Choosing N-representability conditions beyond P, Q and G: the π electrons of thymine with its H10–C1–C2–C3 dihedral at 60°

Thymine (C₅H₆N₂O₂, SMILES Cc1c[nH]c(=O)[nH]c1=O, with its heavy atoms numbered from the left), turned about its C1–C2 bond so that the dihedral H10–C1–C2–C3 is 60° (from 121°). Bond lengths in Å: C2–C3 1.34; C5–O6, C8–O9 1.21. We keep 10 electrons in 8 localized RHF/6-31G orbitals, and freeze the other 56. Filled in the mean field: 1 = p(N4), 2 = p(N7), 3 = π(C5–O6), 4 = π(C8–O9), 5 = π(C2–C3). Empty: 6 = π*(C2–C3), 7 = π*(C5–O6), 8 = π*(C8–O9).

H = Σ h_pq E_pq + ½ Σ (pq|rs)(E_pq E_rs − δ_qr E_ps), where E_pq = a_p†a_q + b_p†b_q, and a and b annihilate up and down electrons. Our bounds are for this finite model, defined by these rounded integrals, with h_pq = h_qp, (pq|rs) = (qp|rs) = (rs|pq) and all others zero. Repulsion integrals under 15 were replaced by their mean field. All energies are in millihartree.
h11 = −2898, h22 = −3004, h33 = −2724, h44 = −2612, h55 = −2565, h66 = −2232, h77 = −2544, h88 = −2399, h12 = −70, h13 = −72, h14 = 23, h15 = −81, h16 = −78, h17 = −21, h18 = 20, h23 = −71, h24 = −66, h25 = −65, h26 = 23, h27 = −5, h28 = 20, h34 = 6, h35 = 17, h36 = 17, h37 = −164, h38 = −15, h45 = −109, h46 = 3, h47 = −15, h48 = −148, h56 = 12, h57 = 25, h58 = −91, h67 = 5, h68 = −29, h78 = −8
(11|11) = 585, (11|22) = 228, (11|33) = 253, (11|44) = 149, (11|55) = 258, (11|66) = 314, (11|77) = 340, (11|88) = 183, (22|22) = 583, (22|33) = 253, (22|44) = 251, (22|55) = 212, (22|66) = 203, (22|77) = 342, (22|88) = 331, (33|33) = 618, (33|44) = 131, (33|55) = 150, (33|66) = 159, (33|77) = 475, (33|88) = 157, (44|44) = 598, (44|55) = 216, (44|66) = 197, (44|77) = 160, (44|88) = 484, (55|55) = 441, (55|66) = 443, (55|77) = 191, (55|88) = 273, (66|66) = 485, (66|77) = 204, (66|88) = 246, (77|77) = 515, (77|88) = 201, (88|88) = 523
(16|16) = 39, (17|17) = 47, (27|27) = 48, (28|28) = 42, (37|37) = 127, (48|48) = 135, (56|56) = 125, (58|58) = 27
(11|16) = 86, (11|17) = −84, (11|18) = 29, (11|27) = 28, (11|37) = 49, (11|46) = 17, (11|48) = 25, (11|56) = −52, (11|67) = −36, (22|17) = 28, (22|26) = −23, (22|27) = −85, (22|28) = −82, (22|37) = 49, (22|45) = 16, (22|48) = 47, (22|58) = 27, (22|78) = 35, (33|12) = 17, (33|16) = 25, (33|17) = 55, (33|27) = 56, (33|28) = −25, (33|36) = −17, (33|37) = −114, (33|38) = 15, (33|48) = 16, (33|57) = −22, (44|18) = −25, (44|25) = 16, (44|27) = −27, (44|28) = 53, (44|37) = 17, (44|45) = 18, (44|46) = −37, (44|47) = 15, (44|48) = −112, (44|56) = 34, (44|58) = 47, (55|16) = −43, (55|17) = −18, (55|28) = 16, (55|37) = 24, (55|48) = 42, (55|56) = 23, (55|57) = 20, (55|58) = −41, (55|68) = −25, (66|15) = 16, (66|16) = −38, (66|17) = −33, (66|37) = 26, (66|45) = −19, (66|46) = 21, (66|48) = 35, (66|56) = −19, (66|57) = 18, (66|58) = −47, (66|68) = −18, (77|12) = 19, (77|13) = 17, (77|16) = 37, (77|17) = 48, (77|23) = 17, (77|27) = 48, (77|28) = −39, (77|37) = 26, (77|48) = 25, (77|57) = −26, (88|18) = −23, (88|25) = 20, (88|27) = −39, (88|28) = 46, (88|37) = 25, (88|45) = 31, (88|46) = −22, (88|48) = 20, (88|56) = 48, (88|58) = 55
(13|37) = 25, (15|56) = −30, (16|17) = −19, (23|37) = 25, (24|48) = 26, (27|28) = 19, (45|48) = 15, (46|48) = 15, (46|56) = −15, (56|68) = −29

How cheaply can we bound the energy E of the lowest singlet to within 2? The variational 2-RDM (two-electron reduced density matrix) lower bound, or bootstrap, is a semidefinite program. Its unknowns are the one- and two-body moments (expectation values), and it minimizes ⟨H⟩ under conditions that the true state meets. The moments that it finds, the minimizer, need not be those of any state. They can be taken real, and averaged over spin rotations. We start with the sum rules ⟨N⟩ = 10, ⟨E_pq N⟩ = 10⟨E_pq⟩ and ⟨S²⟩ = 0, and with ⟨O†O⟩ ≥ 0 for every O that removes two electrons (the P condition), adds two (Q) or moves one (G). At each step we try further conditions, going on to larger ones, up to a limit, if none gains much. We shortlist them by their results, and from that list keep the cheapest that meets the target, or else the cheapest that gains at least nine tenths as much as the best.

For orbital 1, say, α1 = a1†a1, β1 = b1†b1, α1′ = 1 − α1, n1 = E11, m1 = 2 − n1, S1 is its spin, and z1, s1 and d1 project on zero, single and double occupation. A configuration lists the number of electrons in each orbital. The upper bound comes from a truncated configuration-interaction (CI) trial state, here multireference CISD (up to two electrons moved from 22222000 or 22220200), at −16443.27. Its main configurations, with their weights rounded down, are 22222000 92.0%, 22220200 2.7%, 22202002 1.9%, 22022020 1.4%, 22212001 0.26%, 22211200 0.21%. We build several such states with the help of full CI, which is affordable here, and pick one with a small error. Full CI also guides the search, by showing how much is left to gain. Numbers are computed in floating point unless they are called proved. Proved bounds are rounded outwards. Unproved energies and gains can be off by 1 in their last digit, as we round them so that they add up. Working uses the printed numbers, an expectation value given without working uses the unrounded moments, and a 0 may be a small number rounded.

Step 1. P, Q and G give −16451.31, which leaves a gap of 8.04. We show a few of the moments, rounded, in units of 10⁻⁴. We mostly pick ones that differ a lot from the trial state's, or that a test below depends on.
moment | meaning | trial state | minimizer
d8 | π*(C8–O9) doubly occupied | 218 | 282
m2n8 | holes in p(N7) times electrons in π*(C8–O9) | 58 | 257
m5n7 | holes in π(C2–C3) times electrons in π*(C5–O6) | 24 | 373
n6n7 | electrons in π*(C2–C3) times electrons in π*(C5–O6) | 28 | 422
E86 | an electron from π*(C2–C3) to π*(C8–O9) | 163 | 235
E73² | a pair from π(C5–O6) to π*(C5–O6) | −2366 | −2562
E84² | a pair from π(C8–O9) to π*(C8–O9) | −2761 | −2976
Against the trial state, the minimizer changes the terms of H that move no electrons by +22.0. Among the others, it saves most on moving a pair from π(C8–O9) to π*(C8–O9) (−2.9), then a pair from π(C5–O6) to π*(C5–O6) (−2.5), then a pair from p(N7) to π*(C5–O6) (−2.2).
With K = n6 + n7 + n8 electrons excited, ⟨K(K − 1)⟩/⟨K⟩ would be 1 for double excitations alone. It is 1.02 in the trial state and 1.89 in the minimizer, whose excitations come in larger bunches.

Erdahl's T1 condition is ⟨O†O + OO†⟩ ≥ 0 for any sum O of products of three annihilators. The three-body terms cancel. T2 is like T1, but for products of a creator followed by two annihilators. The negative eigenvalues of the whole T1 matrix, over spin orbitals, add up to −1468 in those units, with most weight on products of the orbitals 156 (8%), 568 (7%), 458 (7%) and 456 (5%). Those of T2 add up to −10738, led by 6†56 (2%), 8†56 (2%), 5†56 (2%) and 7†48 (2%).

To find the numbered tests, we scan thousands of simple inequalities at the minimizer, and pick a few that it breaks, favouring short ones with a large estimated gain.

(1) This tests the amplitude for moving a pair from π(C8–O9) to π*(C8–O9) with the T1 operators u = a2a8b8, v = a2a4b4 and w = a2a5b5, writing (u,v) for ⟨u†v + vu†⟩.
(u,u) = ⟨α2α8β8 + α2′α8′β8′⟩ = ⟨½ m2 + d8 − ½ m2n8⟩ = ½(152) + 282 − ½(257) = 229.5
(v,v) = ⟨α2α4β4 + α2′α4′β4′⟩ = ⟨1 − ½ m2 − m4 + z4 + ½ m2m4⟩ = 10000 − ½(152) − 597 + 251 + ½(95) = 9625.5
(w,w) = ⟨α2α5β5 + α2′α5′β5′⟩ = ⟨1 − ½ m2 − m5 + z5 + ½ m2m5⟩ = 10000 − ½(152) − 718 + 328 + ½(117) = 9592.5
(u,v) = ⟨a8†b8†b4a4⟩ = ⟨½ E84²⟩ = ½(−2976) = −1488
(u,w) = ⟨a8†b8†b5a5⟩ = ⟨½ E85²⟩ = ½(−870) = −435
(v,w) = ⟨a5†b5†b4a4⟩ = ⟨½ E54²⟩ = ½(158) = 79
For O = 20u + 3v + w, (O,O) = 400(229.5) + 9(9625.5) + 9592.5 + 120(−1488) + 40(−435) + 6(79) = −7464, which is impossible. The trial state gives 12516. Mixing in 7464/19980 ≈ 37% of the trial state would repair it, so alone it can close at most that much of the gap.

(2) This tests the amplitude for moving an electron from π*(C2–C3) to π*(C8–O9) with the T2 operators u = b6†a6a8, v = b8†a6a8 and w = b8†a5a6.
(u,u) = ⟨α6β6′α8 + α6′β6α8′⟩ = ⟨½ n6 − d6 + ⅔ S6·S8⟩ = ½(817) − 370 + ⅔(−26) ≈ 21.2
(v,v) = ⟨α6α8β8′ + α6′α8′β8⟩ = ⟨½ n8 − d8 + ⅔ S6·S8⟩ = ½(654) − 282 + ⅔(−26) ≈ 27.7
(w,w) = ⟨α5α6β8′ + α5′α6′β8⟩ = ⟨½ n6 − ¼ m5n6 + ¼ m5n8 − ¼ n6n8 + ⅓ S5·S6 + ⅓ S5·S8 + ⅓ S6·S8⟩ = ½(817) − ¼(1366) + ¼(271) − ¼(279) + ⅓(−3) + ⅓(−11) + ⅓(−26) ≈ 52
(u,v) = ⟨b8†b6 − b8†b6α6 − b8†b6α8⟩ = ⟨½ E86 − ½ E86n8 − ½ n6E86⟩ = ½(235) − ½(87) − ½(69) = 39.5
(u,w) = ⟨a8†b8†b6a5⟩ = ⟨½ E85E86⟩ = ½(4) = 2
(v,w) = ⟨−a8†a5α6 + a8†a5β8⟩ = ⟨½ E85n8 − ⅙ E85n6 + ⅙ E65E86⟩ = ½(−3) − ⅙(97) + ⅙(−32) = −23
For O = 2u − 2v − w, (O,O) = 4(21.2) + 4(27.7) + 52 − 8(39.5) − 4(2) + 4(−23) ≈ −168, which is impossible. The trial state gives 67. So alone it can close at most 168/235 ≈ 71% of the gap.

T2′ extends T2 by letting each of its two squares add its own single annihilators, on any of the same orbitals, to O. Braces limit O to some orbitals. Three sets in braces give the orbitals for each of O's three factors. Doublet or quartet limits O to that spin. We can ask that a few orbitals have a positive reduced density matrix, with only the electron numbers and spins that the other orbitals can complete. Its higher moments are new unknowns, shared with any other condition on those orbitals.
A condition's cost is its number of Lagrange multipliers: one for an equation or inequality, and r(r + 1)/2 for each spin block with r rows, which makes 6304 for P, Q and G. Its least eigenvalue is that of its matrix at the current minimizer, in the moments' units, with a row for each distinct product of operators. Its gain is the rise in the bound when we add it and solve again. A density matrix has a row for each allowed state. Higher moments are chosen to make the least eigenvalue as large as possible, even where kept conditions share them.
To search for good orbitals for a type of condition, we estimate the gains of many choices, solve with up to three of the most promising, and list the best. Other candidates may just take the orbitals of a numbered test. In all we solve with 13 conditions, and list 8.
condition | cost | least eigenvalue | gain
(2) alone | 1 | – | 0.10
(1) alone | 1 | – | 0.08
doublet T1 on {4,5,6,8} | 210 | −32 | 0.38
(2) for every choice of orbitals | 336 | – | 0.10
T2 on {5,6,8}†{5,8}{4,6,8} | 681 | −32 | 0.45
T1 on {1,4,5,6,8} | 875 | −42 | 1.13
T2′ on {4,5,6,8}†{6,8}{5,6,8} | 898 | −31 | 0.52
density matrix of {1,5,6,8} | 902 | −1.1 | 1.20
We keep T1 on {1,4,5,6,8}, and the gap falls to 6.91.

Step 2.
moment | meaning | trial state | minimizer
m2n8 | holes in p(N7) times electrons in π*(C8–O9) | 58 | 256
m5n7 | holes in π(C2–C3) times electrons in π*(C5–O6) | 24 | 297
n6n7 | electrons in π*(C2–C3) times electrons in π*(C5–O6) | 28 | 391
E73² | a pair from π(C5–O6) to π*(C5–O6) | −2366 | −2576
E84² | a pair from π(C8–O9) to π*(C8–O9) | −2761 | −2953
⟨K(K − 1)⟩/⟨K⟩ is 1.73, against 1.02 in the trial state.

The negative eigenvalues of T1 add up to −1137, led by 248 (7%), 568 (6%), 156 (6%) and 288 (6%). Those of T2 add up to −8848, led by 4†28 (2%), 3†28 (2%), 2†34 (2%) and 7†48 (2%).

(3) This tests the amplitude for moving a pair from π(C8–O9) to π*(C8–O9) with the T1 operators u = a2a8b8, v = a2a4b4 and w = a2a7b7.
(u,u) = ⟨α2α8β8 + α2′α8′β8′⟩ = ⟨½ m2 + d8 − ½ m2n8⟩ = ½(150) + 267 − ½(256) = 214
(v,v) = ⟨α2α4β4 + α2′α4′β4′⟩ = ⟨1 − ½ m2 − m4 + z4 + ½ m2m4⟩ = 10000 − ½(150) − 592 + 248 + ½(121) = 9641.5
(w,w) = ⟨α2α7β7 + α2′α7′β7′⟩ = ⟨½ m2 + d7 − ½ m2n7⟩ = ½(150) + 226 − ½(247) = 177.5
(u,v) = ⟨a8†b8†b4a4⟩ = ⟨½ E84²⟩ = ½(−2953) = −1476.5
(u,w) = ⟨a8†b8†b7a7⟩ = ⟨½ E87²⟩ = ½(62) = 31
(v,w) = ⟨a7†b7†b4a4⟩ = ⟨½ E74²⟩ = ½(−6) = −3
For O = 7u + v − w, (O,O) = 49(214) + 9641.5 + 177.5 + 14(−1476.5) − 14(31) − 2(−3) = −794, which is impossible. The trial state gives 1137.

We solve with 31 conditions, and list 12. From a long list like this one we also drop some at random, but never the best of all.
condition | cost | least eigenvalue | gain
(3) with any coefficients | 6 | −16 | 0.06
density matrix of {2,7,8} | 105 | −2.8 | 0.54
T1 on {4,8}{4,7,8}{2,4,5,8} | 281 | −20 | 0.15
T2′ on {2,4,7,8}†{7,8}{4,7,8} | 898 | −14 | 0.20
density matrix of {2,4,7,8} | 902 | −1.2 | 0.90
density matrix of {1,5,6,8} | 902 | −0.40 | 0.38
T2 on {2,4,6,7,8}†{2,8}{2,6,7} | 1865 | −30 | 0.37
T1 on {1,2,3,4,7,8} | 2695 | −47 | 0.82
T2 on {2,4,6,7,8}†{2,4,8}{6,7,8} | 4475 | −32 | 0.52
T1 on {1,2,4,5,6,7,8} | 6958 | −42 | 1.60
quartet T2 on {2,4,5,6,7,8}†{1,3,4,5,6,7,8}{2,3,4,5,6,7,8} | 14196 | −54 | 2.05
all of T1 | 15792 | −56 | 2.77
We keep all of T1, and the gap falls to 4.14.

Step 3.
moment | meaning | trial state | minimizer
m2n7 | holes in p(N7) times electrons in π*(C5–O6) | 61 | 133
m3n7 | holes in π(C5–O6) times electrons in π*(C5–O6) | 614 | 709
m5n7 | holes in π(C2–C3) times electrons in π*(C5–O6) | 24 | 174
n6n7 | electrons in π*(C2–C3) times electrons in π*(C5–O6) | 28 | 208
E73² | a pair from π(C5–O6) to π*(C5–O6) | −2366 | −2545
⟨K(K − 1)⟩/⟨K⟩ is 1.44, against 1.02 in the trial state.

The negative eigenvalues of T2 add up to −2154, led by 5†56 (3%), 7†37 (2%), 7†27 (2%) and 7†78 (2%).

(4) An odd number of electrons in p(N4), p(N7), π(C5–O6) and π*(C5–O6) leaves a net spin. With Y = m1 + m2 + m3 − n7 − 1 and T = S1 + S2 + S3 + S7, Y + 2Tz is odd, so its square is at least 1, and averaging over rotations gives 3Y² + 4T² ≥ 3.
⟨Y²⟩ = ⟨1 − m1 − m2 − m3 + 3 n7 + 2 z1 + 2 z2 + 2 z3 + 2 d7 + 2 m1m2 + 2 m1m3 − 2 m1n7 + 2 m2m3 − 2 m2n7 − 2 m3n7⟩ = 10000 − 94 − 108 − 370 + 3(455) + 2(40) + 2(45) + 2(169) + 2(213) + 2(47) + 2(8) − 2(128) + 2(12) − 2(133) − 2(709) = 9921
⟨T²⟩ = ⟨¾ s1 + ¾ s2 + ¾ s3 + ¾ s7 + 2 S1·S2 + 2 S1·S3 + 2 S1·S7 + 2 S2·S3 + 2 S2·S7 + 2 S3·S7⟩ = ¾(15) + ¾(17) + ¾(32) + ¾(29) + 2(1) + 2(−2) + 2(−1) + 2(−3) + 2(−1) + 2(−15) = 27.75
⟨3Y² + 4T² − 3⟩ = 3(9921) + 4(27.75) − 30000 = −126, which is impossible. The trial state gives 33. So alone it can close at most 126/159 ≈ 79% of the gap.

condition | cost | least eigenvalue | gain
(4) alone | 1 | – | 0.03
density matrix of {1,2,3,7} | 902 | −0.18 | 0.22
T2 on {2,3,6,7,8} | 9150 | −12 | 0.15
T2′ on {1,2,4,5,8}†{1,2,5,8}{2,4,7,8} | 13773 | −7.0 | 0.11
quartet T2 on {2,4,5,6,7,8}†{1,3,4,5,6,7,8}{2,3,4,5,6,7,8} | 14196 | −13 | 0.59
We keep quartet T2 on {2,4,5,6,7,8}†{1,3,4,5,6,7,8}{2,3,4,5,6,7,8}, and the gap falls to 3.55.

Step 4.
moment | meaning | trial state | minimizer
m3n6 | holes in π(C5–O6) times electrons in π*(C2–C3) | 18 | 143
m5n7 | holes in π(C2–C3) times electrons in π*(C5–O6) | 24 | 164
n6n7 | electrons in π*(C2–C3) times electrons in π*(C5–O6) | 28 | 191
E73² | a pair from π(C5–O6) to π*(C5–O6) | −2366 | −2543
E84² | a pair from π(C8–O9) to π*(C8–O9) | −2761 | −2919
Against the trial state, the minimizer changes the terms of H that move no electrons by +12.1. Among the others, it saves most on moving a pair from π(C5–O6) to π*(C5–O6) (−2.2), then a pair from π(C8–O9) to π*(C8–O9) (−2.1), then a pair from p(N7) to π*(C5–O6) (−0.8).
⟨K(K − 1)⟩/⟨K⟩ is 1.34, against 1.02 in the trial state.

The whole T1 matrix has hardly any negative part. The negative eigenvalues of T2 add up to −888, led by 5†56 (3%), 6†56 (3%), 7†37 (3%) and 1†16 (3%).

We solve with 8 conditions, and list 6.
condition | cost | least eigenvalue | gain
density matrix of {1,2,3,7} | 902 | −0.13 | 0.14
T1 on {1,2,3,4,5,6} | 2695 | 5.0 | 0.00
T2′ on {1,2,3,7,8}†{1,2,3,6}{1,2,7,8} | 13773 | −5.2 | 0.22
quartet T2 | 25200 | −6.5 | 0.30
T2′ on {1,2,3,6,7,8} | 30201 | −30 | 0.64
T2′ on {1,2,3,4,7,8}†{1,2,3,4}{1,2,3,6,7,8} | 36762 | −15 | 0.42
We keep T2′ on {1,2,3,6,7,8}, and the gap falls to 2.91.

Step 5.
moment | meaning | trial state | minimizer
m4 | holes in π(C8–O9) | 497 | 567
n7 | electrons in π*(C5–O6) | 378 | 450
n8 | electrons in π*(C8–O9) | 499 | 574
E73² | a pair from π(C5–O6) to π*(C5–O6) | −2366 | −2525
E84² | a pair from π(C8–O9) to π*(C8–O9) | −2761 | −2921

The whole T1 matrix has hardly any negative part. The negative eigenvalues of T2 add up to −445, led by 1†16 (3%), 5†56 (3%), 1†48 (3%) and 6†56 (3%).

We solve with 6 conditions, and list 4.
condition | cost | least eigenvalue | gain
density matrix of {1,5,6,7} | 902 | −0.06 | 0.04
T1 on {1,2,3,4,5,6,7} | 6958 | 0.56 | 0.00
T2′ on {1,2,3,4,7,8}†{1,2,3,4}{1,2,3,6,7,8} | 36762 | −2.3 | 0.03
T2 on {1,2,3,4,5,6,7,8}†{1,2,4,5,6,7,8}{1,2,4,5,6,7,8} | 91224 | −14 | 0.67
The last addition has cut the gain of T2′ on {1,2,3,4,7,8}†{1,2,3,4}{1,2,3,6,7,8} from 0.42 to 0.03. We keep T2 on {1,2,3,4,5,6,7,8}†{1,2,4,5,6,7,8}{1,2,4,5,6,7,8}, and the gap falls to 2.24.

We stop here, as the conditions have grown too costly.

These five additions cost 152288, and fall short of the target. Leaving out each addition in turn would lose 0.00, 0.18, 0.03, 0.25 and 0.67. For comparison, P, Q and G would leave 4.14 with all of T1 at a cost of 15792, or 1.65 with all of T2′ at a cost of 164856.

For the conditions that we kept, the Lagrange multipliers write H as a constant plus terms with nonnegative expectation values (a sum-of-squares certificate, too long to print). Rounding them and the trial state, checking in exact arithmetic and rounding the result outwards proves −16445.51 ≤ E ≤ −16443.27.
Evaluating the certificate in the trial state shows where the remaining gap is, rounded so as to add up: 0.63 in Q, 0.17 in G, 0.21 in all of T1, 0.03 in quartet T2 on {2,4,5,6,7,8}†{1,3,4,5,6,7,8}{2,3,4,5,6,7,8}, 0.43 in T2′ on {1,2,3,6,7,8} and 0.77 in T2 on {1,2,3,4,5,6,7,8}†{1,2,4,5,6,7,8}{1,2,4,5,6,7,8}. The other conditions have under 0.01 each. Full CI gives −16444.72, so 1.45 of the gap is the trial state's own error.